Concavity in a coupling for the quantum Blume–Capel model on a triangle

The bonds ⟨ij⟩ are 1–2, 1–3, 2–3. For spins 1, H = Σ J SᵢᶻSⱼᶻ + Σ D (Sᵢᶻ)² − Σ h Sᵢˣ. Bound the lowest eigenvalue E(D) over the whole range given, and at its midpoint the ground-state mean O of dH/dD, which is Σ (Sᵢᶻ)².
  (a) J = 1; h = 4; −1 ≤ D ≤ 5
  (b) J = 1; h = 2; −3 ≤ D ≤ 1
  (c) J = 2; h = 2; 0 ≤ D ≤ 2

Bounds are rounded outwards (lower ones down, upper ones up). Percentages come from the rounded numbers as printed.

(a) To avoid roots, write each coefficient as ψ times √2 for every site with Sᶻ = 0. No off-diagonal element is positive, so by Perron–Frobenius some ground state is nonnegative and has every symmetry. Up to the site permutations (1 2 3) and (1 2), and flipping all spins, the amplitudes (with their weights) are ψ₁ on ↑↑↑ (2), ψ₂ on ↑↑0 (12), ψ₃ on ↑↑↓ (6), ψ₄ on ↑00 (24), ψ₅ on ↑0↓ (12), ψ₆ on 000 (8). The weight w counts the configurations that share an amplitude, times 2 for each site with Sᶻ = 0. H is symmetric for the squared norm Σ wψ², and ⟨H⟩ = Σ wψ(Hψ)/Σ wψ². On the amplitudes, H acts as
  (Hψ)₁ = (3 + 3D)ψ₁ − 12ψ₂
  (Hψ)₂ = −2ψ₁ + (1 + 2D)ψ₂ − 2ψ₃ − 8ψ₄
  (Hψ)₃ = −4ψ₂ + (−1 + 3D)ψ₃ − 8ψ₅
  (Hψ)₄ = −4ψ₂ + Dψ₄ − 4ψ₅ − 4ψ₆
  (Hψ)₅ = −4ψ₃ − 8ψ₄ + (−1 + 2D)ψ₅
  (Hψ)₆ = −12ψ₄

For any positive ψ, the lowest level is a weighted average of the entry-by-entry ratios Hψ/ψ, as the overlap of ψ with that nonnegative ground state shows. So the least ratio is a lower bound (Barta). Barta's bound at the two ends:
  at D = −1, ψ = (29, 33, 49, 33, 43, 29) gives Hψ = (−396, −453, −672, −453, −589, −396) and E ≥ −151/11 ≥ −13.73
  at D = 5, ψ = (8, 15, 10, 28, 17, 50) gives Hψ = (−36, −95, −56, −188, −111, −336) and E ≥ −6.72
A minimum of linear functions is concave, so in between E lies above the chord through these bounds: E ≥ −12.562 + 1.168D, with its left end kept and its slope rounded down.

The trial state (3, 5, 5, 7, 6, 9) gives
  E ≤ [−306 − 4020 − 2190 − 13440 − 5904 − 6048 + (54 + 600 + 450 + 1176 + 864)D]/(18 + 300 + 150 + 1176 + 432 + 648) = (−31908 + 3144D)/2724,
so −10.226 ≤ E(2) ≤ −9.4. The midpoint's ground state is a trial state at both ends, so E(midpoint ± s) ≤ E(midpoint) ± sO. Thus (−6.72 + 9.4)/3 ≤ O ≤ (−9.4 + 13.73)/3, or 0.893 ≤ O ≤ 1.444. Numerically (uncertified) E(2) ≈ −9.409 and O ≈ 1.152, so the range is 48% of |O|.

(b) Now
  (Hψ)₁ = (3 + 3D)ψ₁ − 6ψ₂
  (Hψ)₂ = −ψ₁ + (1 + 2D)ψ₂ − ψ₃ − 4ψ₄
  (Hψ)₃ = −2ψ₂ + (−1 + 3D)ψ₃ − 4ψ₅
  (Hψ)₄ = −2ψ₂ + Dψ₄ − 2ψ₅ − 2ψ₆
  (Hψ)₅ = −2ψ₃ − 4ψ₄ + (−1 + 2D)ψ₅
  (Hψ)₆ = −6ψ₄

Barta's bound at the two ends:
  at D = −3, ψ = (15, 16, 60, 11, 30, 6) gives Hψ = (−186, −199, −752, −137, −374, −66) and E ≥ −188/15 ≥ −12.54
  at D = 1, ψ = (11, 18, 21, 27, 26, 34) gives Hψ = (−42, −86, −98, −129, −124, −162) and E ≥ −43/9 ≥ −4.78
The chord gives E ≥ −6.72 + 1.94D.

The trial state (3, 4, 9, 4, 7, 3) gives
  E ≤ [−90 − 1152 − 2430 − 2688 − 3444 − 576 + (54 + 384 + 1458 + 384 + 1176)D]/(18 + 192 + 486 + 384 + 588 + 72) = (−10380 + 3456D)/1740,
so −8.660 ≤ E(−1) ≤ −7.95. The ends then give (−4.78 + 7.95)/2 ≤ O ≤ (−7.95 + 12.54)/2, or 1.585 ≤ O ≤ 2.295. Numerically E(−1) ≈ −7.952 and O ≈ 1.984, so the range is 36% of |O|.

(c) Now
  (Hψ)₁ = (6 + 3D)ψ₁ − 6ψ₂
  (Hψ)₂ = −ψ₁ + (2 + 2D)ψ₂ − ψ₃ − 4ψ₄
  (Hψ)₃ = −2ψ₂ + (−2 + 3D)ψ₃ − 4ψ₅
  (Hψ)₄ = −2ψ₂ + Dψ₄ − 2ψ₅ − 2ψ₆
  (Hψ)₅ = −2ψ₃ − 4ψ₄ + (−2 + 2D)ψ₅
  (Hψ)₆ = −6ψ₄

Barta's bound at the two ends:
  at D = 0, ψ = (10, 20, 49, 28, 46, 26) gives Hψ = (−60, −131, −322, −184, −302, −168) and E ≥ −46/7 ≥ −6.58
  at D = 2, ψ = (7, 16, 19, 33, 29, 52) gives Hψ = (−12, −62, −72, −128, −112, −198) and E ≥ −128/33 ≥ −3.88
The chord gives E ≥ −6.58 + 1.35D.

The trial state (3, 6, 10, 10, 12, 12) gives
  E ≤ [−108 − 2952 − 4800 − 14400 − 12096 − 5760 + (54 + 864 + 1800 + 2400 + 3456)D]/(18 + 432 + 600 + 2400 + 1728 + 1152) = (−40116 + 8574D)/6330,
so −5.230 ≤ E(1) ≤ −4.98. The ends then give (−3.88 + 4.98) ≤ O ≤ (−4.98 + 6.58), or 1.100 ≤ O ≤ 1.600. Numerically E(1) ≈ −4.984 and O ≈ 1.350, so the range is 37% of |O|.